Building the Kantorovich potential of four electrons on 9 sites of a honeycomb lattice

A finite lattice model has four electrons, at most two per site. Along two unit vectors at 60°, the sites are A (1,0), B (1,1), C (2,1), D (2,2), E (3,2), F (0,3), G (1,3), H (1,4), J (0,5):

  A
   B C
      D E
   F G
      H
     J

The softened Coulomb pair energy 200/√(r² + 1) is rounded to w = 141, 100, 89, 71, 63, 55, 53, 49, 43 at squared distances r² = 1, 3, 4, 7, 9, 12, 13, 16, 21. A pair on one site has w = 200. The mean occupations are ρ = A 0.5, B 0.4, C 0.3, D 0.5, E 0.4, F 0.5, G 0.5, H 0.6, J 0.3. A plan is a mixture of configurations (lists of occupied sites) with these means, and V is the least mean repulsion of any plan. No quantum state with these occupations has less.

The pair energies are
    A   B   C   D   E   F   G   H   J
A 200 141 100  71  55  71  63  49  43
B     200 141 100  71 100  89  63  53
C         200 141 100  89 100  71  55
D             200 141 100 141 100  71
E                 200  71 100  89  63
F                     200 141 100  89
G                         200 141 100
H                             200 141
J                                 200

Given any potential u on the sites, call a configuration's repulsion minus its sum of u its net energy. If c is the lowest of the 414 net energies, averaging gives V ≥ c + Σ u_i ρ_i. Start from the Fermi–Amaldi potential, 3/4 of Σ_j w_ij ρ_j, rounded: u = A 265, B 315, C 323, D 357, E 296, F 328, G 370, H 330, J 269. The lowest is ADFH, with c = 491 − 265 − 357 − 328 − 330 = −789, so V ≥ −789 + 1280 = 491.

If every lowest configuration has at most k electrons in a set S, but ρ(S) > k, raising u on S by δ gains δ(ρ(S) − k), until a fuller configuration ties. Each step scans many sets for an S with a large gain. It lists the configurations that are lowest, then one that ties with them soonest and its present net energy. A site written twice counts double, and is raised by 2δ.
1. S = BCDG has ρ = 1.7 but gets 1 from ADFH. BEGJ has 2 there, at 476 − 315 − 296 − 370 − 269 = −774, so δ = 15. Now u = (265, 330, 338, 372, 296, 328, 385, 330, 269), c = −804, V ≥ 501.5.
2. S = CDE has ρ = 1.2 but gets 1 from ADFH, BEGJ. ACDH has 2 there, at 532 − 265 − 338 − 372 − 330 = −773, so δ = 31. Now u = (265, 330, 369, 403, 327, 328, 385, 330, 269), c = −835, V ≥ 507.7.
3. S = ABCFG has ρ = 2.2 but gets 2 from ACDH, ADFH, BEGJ. ACEG has 3 there, at 518 − 265 − 369 − 327 − 385 = −828, so δ = 7. Now u = (272, 337, 376, 403, 327, 335, 392, 330, 269), c = −849, V ≥ 509.1.
4. S = BCDFG has ρ = 2.2 but gets 2 from ACDH, ACEG, ADFH, BEGJ. BDGJ has 3 there, at 554 − 337 − 403 − 392 − 269 = −847, so δ = 2. Now u = (272, 339, 378, 405, 327, 337, 394, 330, 269), c = −853, V ≥ 509.5.
5. S = GH has ρ = 1.1 but gets 1 from ACDH, ACEG, ADFH, BDGJ, BEGJ. ACGH has 2 there, at 524 − 272 − 378 − 394 − 330 = −850, so δ = 3. Now u = (272, 339, 378, 405, 327, 337, 397, 333, 269), c = −856, V ≥ 509.8.
6. S = BCF has ρ = 1.2 but gets 1 from ACDH, ACEG, ACGH, ADFH, BDGJ, BEGJ. CEFH has 2 there, at 520 − 378 − 327 − 337 − 333 = −855, so δ = 1. Now u = (272, 340, 379, 405, 327, 338, 397, 333, 269), c = −857, V ≥ 510.
7. S = ABBCF has ρ = 2.1 but gets 2 from ACDH, ACEG, ACGH, ADFH, BDGJ, BEGJ, CEFH. BDFH has 3 there, at 563 − 340 − 405 − 338 − 333 = −853, so δ = 4. Now u = (276, 348, 383, 405, 327, 342, 397, 333, 269), c = −865, V ≥ 510.4.

The lowest configurations can now be mixed into ρ, and such a plan attains the bound:
probability | configuration | repulsion | sum of u
0.3 | ADFH | 71 + 71 + 49 + 100 + 100 + 100 = 491 | 1356
0.2 | BEGJ | 71 + 89 + 53 + 100 + 63 + 100 = 476 | 1341
0.1 | ACEG | 100 + 55 + 63 + 100 + 100 + 100 = 518 | 1383
0.1 | ACGH | 100 + 63 + 49 + 100 + 71 + 141 = 524 | 1389
0.1 | BDFH | 100 + 100 + 63 + 100 + 100 + 100 = 563 | 1428
0.1 | BDGJ | 100 + 89 + 53 + 141 + 71 + 100 = 554 | 1419
0.1 | CEFH | 100 + 89 + 71 + 71 + 89 + 100 = 520 | 1385
Hence V = 0.3·491 + 0.2·476 + 0.1·518 + 0.1·524 + 0.1·563 + 0.1·554 + 0.1·520 = 510.4, which is 342.49 below the mean field, ½Σ_ij w_ij ρ_i ρ_j = 852.89. Relative to that 342.49, the gap was 5.7% initially, 0.79% after step 2, 0.26% after step 4 and 0.12% after step 6.